Casimir bounds for spins 1/2 on a triangulated polyhedron with 8 vertices

All 8 sites have spin s = 1/2. H = Σ J Sᵢ·Sⱼ over 18 bonds:
J = 1 on the path 1–2–…–8, 1–5, 1–7, 2–5, 2–7, 3–5, 3–7, 4–6, 4–7, 5–7, 5–8, 6–8
Bound E₀, the lowest of its 256 energies, by splitting H into solvable pieces.

Bounds are rounded outwards (lower ones down, upper ones up). Gaps, the slack and its shares come from the printed numbers.

If H is a sum of pieces, E₀ is at least the sum of their lowest eigenvalues. S(A) sums the spins on the sites A, so S(A)² = Σ s(s+1) + 2Σ Sᵢ·Sⱼ. Two such spins of sizes a and b, coupled to c (written a ⊗ b → c), have S(A)·S(B) = [c(c+1) − a(a+1) − b(b+1)]/2. Images are under the 4 symmetries generated by (5 7) and (1 8)(2 6)(3 4).

Minimizing each bond, E₀ ≥ −18×(1/2)×(1/2 + 1) = −13.5. That would need S₅·S(1,2,3,4,6,7,8) = −7×0.75 = −5.25, below its minimum −2.25.

A star is a site with some of its neighbours. A linear program shares the couplings among stars:
  0.5 S₅·S(1,2,3,4,6,7,8) ≥ −0.5×(1/2)×(7/2 + 1) = −1.125; likewise S₇·S(1…6,8)
  0.5 S₂·S(1,3,5,7) ≥ −0.5×(1/2)×(2 + 1) = −0.75; likewise S₆·S(4,5,7,8)
  0.5 S₃·S(2,4,5,7) ≥ −0.5×(1/2)×(2 + 1) = −0.75; likewise S₄·S(3,5,6,7)
  0.5 S₁·S(2,5,7) ≥ −0.5×(1/2)×(3/2 + 1) = −0.625; likewise S₈·S(5,6,7)
Pairs in several pieces get their full J: 2×0.5 = 1 on 1–2, 1–5, 2–3, 2–5, 3–4, 3–5, 5–7 (and pairs equivalent by symmetry). So E₀ ≥ −2×1.125 − 2×0.75 − 2×0.75 − 2×0.625 = −6.5. No weights do better: ⟨Sᵢ·Sⱼ⟩ = −0.75 on 1–2, 3–4, 5–7, 6–8; −0.25 on 1–5, 1–7, 2–3, 2–5, 2–7, 3–5, 3–7, 4–5, 4–6, 4–7, 5–6, 5–8, 6–7, 7–8 obeys all such inequalities at this energy. But it makes S(1,2,5,7)² = 3 + 2×(−2×0.75 − 4×0.25) = −2, below its minimum 0.

Adding triangles and tetrahedra:
  0.25 S(1,2,5)² ≥ 0.25×(1/2)×(3/2) = 0.1875; likewise S(1,2,7)², S(5,6,8)² and S(6,7,8)²
  0.25 S(1,5,7)² ≥ 0.25×(1/2)×(3/2) = 0.1875; likewise S(5,7,8)²
  0.25 S(2,3,5)² ≥ 0.25×(1/2)×(3/2) = 0.1875; likewise S(2,3,7)², S(4,5,6)² and S(4,6,7)²
  0.25 S(3,4,5)² ≥ 0.25×(1/2)×(3/2) = 0.1875; likewise S(3,4,7)²
Pairs in several pieces get their full J: 2×0.5 = 1 on 1–2, 1–5, 2–3, 2–5, 3–4, 3–5, 5–7 (and pairs equivalent by symmetry). Subtract the squares' s(s+1) terms, 9×0.75 = 6.75. So E₀ ≥ 4×0.1875 + 2×0.1875 + 4×0.1875 + 2×0.1875 − 6.75 = −4.5. Bicliques such as S(5,7)·S(1,2,3,4,6,8) gain nothing.

S(A)², S(B)² and S(A)·S(B) commute, so mixed pieces are solvable too, bonded or not:
  S(5,7)·S(1,2,3,4,6,8) + (1/2) S(5,7)² + (14/43) S(1,2,3,4,6,8)² is least at 1 ⊗ 1 → 0: (−2) + (1/2)×2 + (14/43)×2 = −15/43
  −(2/43) S₁·S(3,4,6,8) + (1/86) S(3,4,6,8)² is least at 1/2 ⊗ 1 → 3/2: −(2/43)×(1/2) + (1/86)×2 = 0 [2 images]
  −(12/43) S(1,2)·S(4,6,8) + (3/43) S(1,2)² + (4/43) S(4,6,8)² is least at 1 ⊗ 3/2 → 5/2: −(12/43)×(3/2) + (3/43)×2 + (4/43)×(15/4) = 3/43 [2 images]
  −(12/43) S₁·S(3,4,6) + (5/86) S(3,4,6)² is least at 1/2 ⊗ 1/2 → 1: −(12/43)×(1/4) + (5/86)×(3/4) = −9/344 [2 images]
  −(3/43) S(1,8)·S(3,4) + (3/86) S(3,4)² is least at 1 ⊗ 1 → 2: −(3/43)×1 + (3/86)×2 = 0
  −(2/43) S₂·S(4,6) + (1/86) S(4,6)² is least at 1/2 ⊗ 1 → 3/2: −(2/43)×(1/2) + (1/86)×2 = 0 [2 images]
  −(20/43) S₃·S(1,6) + (5/43) S(1,6)² is least at 1/2 ⊗ 1 → 3/2: −(20/43)×(1/2) + (5/43)×2 = 0 [2 images]
Pairs in several pieces get their full J: 28/43 + 8/43 + 6/43 + 1/43 = 1 on 1–2; 28/43 + 8/43 + 1/43 − 2/43 − 3/43 − 12/43 − 20/43 = 0 on 1–3; 28/43 + 1/43 − 2/43 − 3/43 − 2×12/43 = 0 on 1–4; 28/43 + 10/43 − 2/43 − 3×12/43 = 0 on 1–6; 28/43 − 2×2/43 − 2×12/43 = 0 on 1–8, 2–6; 28/43 + 8/43 + 5/43 + 2×1/43 = 1 on 2–3; 28/43 + 5/43 + 1/43 − 2/43 − 12/43 − 20/43 = 0 on 2–4; 28/43 + 2×5/43 + 3/43 + 2×1/43 = 1 on 3–4 (and pairs equivalent by symmetry). Subtract the squares' s(s+1) terms, (207/43)×(3/4) = 621/172. So E₀ ≥ −15/43 + 2×3/43 − 2×9/344 − 621/172 = −333/86.

Any state's mean energy bounds E₀ from above. A collinear state with 5, 7 down frustrates 1–2, 2–3, 3–4, 4–6, 5–7, 6–8 and gives −12×0.25 + 6×0.25 = −1.5. In a coupled state Sᵢ acts as gᵢS(A) (projection theorem), with g = 1 at first. Joining A to B adds the energy K times the product S(A)·S(B), where K = Σ J gᵢgⱼ over the bonds between them:
  Align S(1,3) to 1: g = 1/2.
  Align S(4,8) to 1: g = 1/2.
  Align S(5,7) to 1: g = 1/2, inner bonds 1×0.25 = 0.25.
  S(1,3) with S₂, 1 ⊗ 1/2 → 1/2: product (0.75 − 2 − 0.75)/2 = −1, K = 2×1×(1/2) = 1, energy −1; g scales by (2 − 1)/0.75 = 4/3 and −1/3.
  S(1,2,3) with S(5,7), 1/2 ⊗ 1 → 1/2: product (0.75 − 0.75 − 2)/2 = −1, K = 4×1×(1/2)×(2/3) + 2×1×(−1/3)×(1/2) = 1, energy −1; g scales by (0.75 − 1)/0.75 = −1/3 and 4/3.
  S(1,2,3,5,7) with S(4,8), 1/2 ⊗ 1 → 1/2: product (0.75 − 0.75 − 2)/2 = −1, K = 1×(−2/9)×(1/2) + 4×1×(1/2)×(2/3) = 11/9, energy −11/9; g scales by (0.75 − 1)/0.75 = −1/3 and 4/3.
  S(1…5,7,8) with S₆, 1/2 ⊗ 1/2 → 0: product (0 − 0.75 − 0.75)/2 = −0.75, K = 2×1×(2/3) + 2×1×(−2/9) = 8/9, energy −2/3.
So E₀ ≤ 0.25 − 2×1 − 11/9 − 2/3 = −131/36, with S = 0.

method | certified E₀ | relative gap to −3.7519
18 bonds | ≥ −13.5000 | 260%
+ 292 stars | ≥ −6.5000 | 73%
+ 21 triangles and tetrahedra | ≥ −4.5000 | 20%
+ 87 bicliques | ≥ −4.5000 | 20%
12 pieces as above | ≥ −3.8721 | 3.2%
best mixed pieces found (<0.1 s) | ≥ −3.8669 | 3.1%
SDP, ⟨O†O⟩ ≥ 0 for O linear in the spins (13 moments, <0.1 s) | ≥ −5.9828 | 59%
SDP, O quadratic (88 moments, <0.1 s) | ≥ −3.7609 | 0.24%
collinear | ≤ −1.5000 | 60%
coupled | ≤ −3.6388 | 3.0%
diagonalization (blocks ≤ 28, <0.1 s) | −3.7520 to −3.7519 | 0

Uncertified ⟨Sᵢ·Sⱼ⟩, averaged over images, in the ground state (coupled state in brackets): −0.376 (−0.500) on 1–2, −0.362 (−0.333) on 1–5, −0.545 (−0.500) on 2–3, 0.063 (0.167) on 2–5, −0.161 (0.111) on 3–4, −0.201 (−0.333) on 3–5, 0.250 (0.250) on 5–7. The last split's slack, −3.7519 + 3.8721 = 0.1202, divides among its pieces by how far their means in that state (from unrounded correlations) exceed their minima:
piece | mean | minimum | share with images
−(20/43) S₃·S(1,6) + (5/43) S(1,6)² | 0.0246 | 0 | 41%
−(12/43) S(1,2)·S(4,6,8) + (3/43) S(1,2)² + (4/43) S(4,6,8)² | 0.0836 | 3/43 | 23%
−(12/43) S₁·S(3,4,6) + (5/86) S(3,4,6)² | −0.0154 | −9/344 | 18%
−(2/43) S₂·S(4,6) + (1/86) S(4,6)² | 0.0049 | 0 | 8%
−(3/43) S(1,8)·S(3,4) + (3/86) S(3,4)² | 0.0083 | 0 | 7%
−(2/43) S₁·S(3,4,6,8) + (1/86) S(3,4,6,8)² | 0.0018 | 0 | 3%
S(5,7)·S(1,2,3,4,6,8) + 0.5 S(5,7)² + (14/43) S(1,2,3,4,6,8)² | −15/43 | −15/43 | 0%

Diagonalization finds S = 0 for the ground state. It puts other total spins, led by 1, above −3.3661, so at least 0.3858 higher.